A bulk donor with Rashba coupling, in a Zeeman field

In effective atomic units, H = ½p² + 0.4(σ_xp_y − σ_yp_x) − 0.05σ_z − 1/r, with Pauli matrices σ. Enclose E, the lowest level with J_z = L_z + σ_z/2 = 3/2 and odd parity in z, in the 3D continuum.

Bounds, including intermediate ones, are rounded outwards (lower ones down, upper ones up). Gaps and percentages come from the printed numbers.

Without the attraction, H₀ has the lowest band ½p² − √((0.4p_y)² + (0.4p_x)² + 0.05²). At its minimum the spin makes an angle with the field whose cosine is 0.3125, and the energy is E₀ = −0.4²/2 − 0.05²/0.32 ≈ −0.08781.

Absorbing the coupling into a matrix gauge field costs at most (0.16 + 0.16)/2, so the diamagnetic inequality in z > 0 gives E ≥ −0.125 − 0.16 − 0.05 = −0.335. Giving 0.225p² to the attraction puts its lowest level in this sector, n = 3, at −(1/18)/0.45. Then the band of H₀ − 0.225p² starts at −0.4²/1.1 − 0.55·0.05²/0.32 ≥ −0.1498. Together, E ≥ −0.2733. From above, the trial function r² e^(−λr) with nℓ, m, spin = 3d, 1, ↑ has ⟨H⟩ = 0.5λ² − (1/3)λ − 0.05, and λ = 0.33 gives E ≤ −0.1055.

To prove E ≥ ε, show that H − ε has no negative eigenvalue. For a share t of the kinetic energy, write H − ε = [t(p² + λ²)/2 − 1/r] + W. The bracket is diagonal in the Sturmians, which are Coulomb functions with the common exponent λ and ⟨1/r⟩ = 1. Its entries are tλn − 1, with n = radial nodes + ℓ + 1, so only the first few are negative. If W ≥ 0, then W ≥ WP(PWP)⁻¹PW for any projector P (Aronszajn), and with P on a few Sturmians that leaves a finite matrix. For one function φ, with w = ⟨s, Wφ⟩ on each Sturmian s, the determinant changes sign, so that one negative eigenvalue is lifted, if ⟨φ, Wφ⟩ + Σw²/(tλn − 1) < 0. Sturmians left out of a table have w = 0.

Take t = 0.41, λ = 0.7 and ε = −0.246. Then the band of H₀ − 0.205p² starts at −0.4²/1.18 − 0.59·0.05²/0.32 ≥ −0.14021. That is at least ε + tλ²/2 = −0.14555, so W ≥ 0. For the single Sturmian φ with nℓ, m, spin = 3d, 1, ↑,
  Wφ = [1.239/r + 0.001 + 0.4(σ_xp_y − σ_yp_x) − 0.05σ_z]φ.
The table has each operator's element between s and φ at λ = 1. By scaling, w is their sum with the weights 0.001/0.7 ≈ 0.0014286, 0.4 and −0.05/0.7 ≈ −0.071429, plus 1.239 for s = φ.
s (nℓ, m, spin) | overlap | σ_xp_y − σ_yp_x | σ_z | w | tλn − 1 | w²/(tλn − 1)
3d, 1, ↑ | 3 | 0 | 3 | 1.029 | −0.139 | −7.618
4d, 1, ↑ | −√6/2 | 0 | −√6/2 | 0.08573 | 0.148 | 0.04966
4f, 2, ↓ | 0 | −√6 | 0 | −0.9798 | 0.148 | 6.487
The last column and ⟨φ, Wφ⟩ = 1.029 add up to −0.052 < 0. That lifts the bracket's only negative entry, so E ≥ −0.246.

Now P takes all Sturmians with n ≤ N. The upper bound is Rayleigh–Ritz's in the same shells, with its own λ, and both are checked in interval arithmetic.
N | functions | λ | t | lower | upper | gap/binding | seconds, given λ
3 | 1 | 0.7 | 0.41 | −0.246 | −0.105 | 1.3 | 0.009
4 | 3 | 0.65 | 0.38 | −0.215 | −0.181 | 0.31 | 0.009
5 | 6 | 0.65 | 0.35 | −0.2033 | −0.1903 | 0.12 | 0.009
7 | 15 | 0.65 | 0.335 | −0.19658 | −0.19574 | 0.0078 | 0.01
9 | 28 | 0.65 | 0.33 | −0.196197 | −0.196156 | 3.8e-4 | 0.01
12 | 55 | 0.65 | 0.33 | −0.19617909 | −0.19617883 | 2.4e-6 | 0.01
16 | 105 | 0.65 | 0.33 | −0.19617898603 | −0.19617898575 | 2.6e-9 | 0.02
With E₀ = −0.0878125, the binding energy obeys 0.10836648575 ≤ E₀ − E ≤ 0.10836648603, and relative gaps use its lower end. The earlier lower bounds fall short of the best upper one by 128% (diamagnetic inequality), 71% (shared kinetic energy) and 46% (one-function projection).

Perturbation theory from −1/18 adds −0.05 at first order, and −0.32 (ℓ = 3) at second order. Its total, −0.426, is below the best lower bound by 212% of the binding energy.

Keeping only the lowest angular momenta, at N = 9 and the same λ, with t searched afresh:
max ℓ | its weight in ψ at N = 16 (uncertified) | lower | upper
2 | 0.5674 | −0.245 | −0.105
3 | 0.2973 | −0.214 | −0.183
4 | 0.0984 | −0.2027 | −0.1910
5 | 0.0279 | −0.1974 | −0.1951
6 | 0.0071 | −0.19652 | −0.19585

The best Ritz function's moments (uncertified), with the first trial's in brackets, are ⟨1/r⟩ ≈ 0.171 (0.110), ⟨r⟩ ≈ 6.69 (10.6), ⟨σ_xp_y − σ_yp_x⟩ ≈ −0.467 (0) and ⟨σ_z⟩ ≈ 0.346 (1.00).

Varying a factor on the coupling:
factor | E₀ | binding at least | at most
0.3 | −0.05 | 0.06254 | 0.06255
0.7 | −0.05514 | 0.09312 | 0.09313
1 | −0.08781 | 0.10836 | 0.10837
1.4 | −0.1608 | 0.12337 | 0.12338

The sector's lowest level of H + gσ_z is concave in g, and its slope is the mean ⟨σ_z⟩. So the chords between lower bounds at ±g and E ≤ −0.19617898575 enclose that mean.
g | lower at g | lower at −g | mean ≥ | ≤
0.01 | −0.19295604224 | −0.19987956374 | 0.322 | 0.371
0.002 | −0.19549566037 | −0.19688142415 | 0.3416 | 0.3513
0.0002 | −0.19610979121 | −0.19624837197 | 0.34597 | 0.34694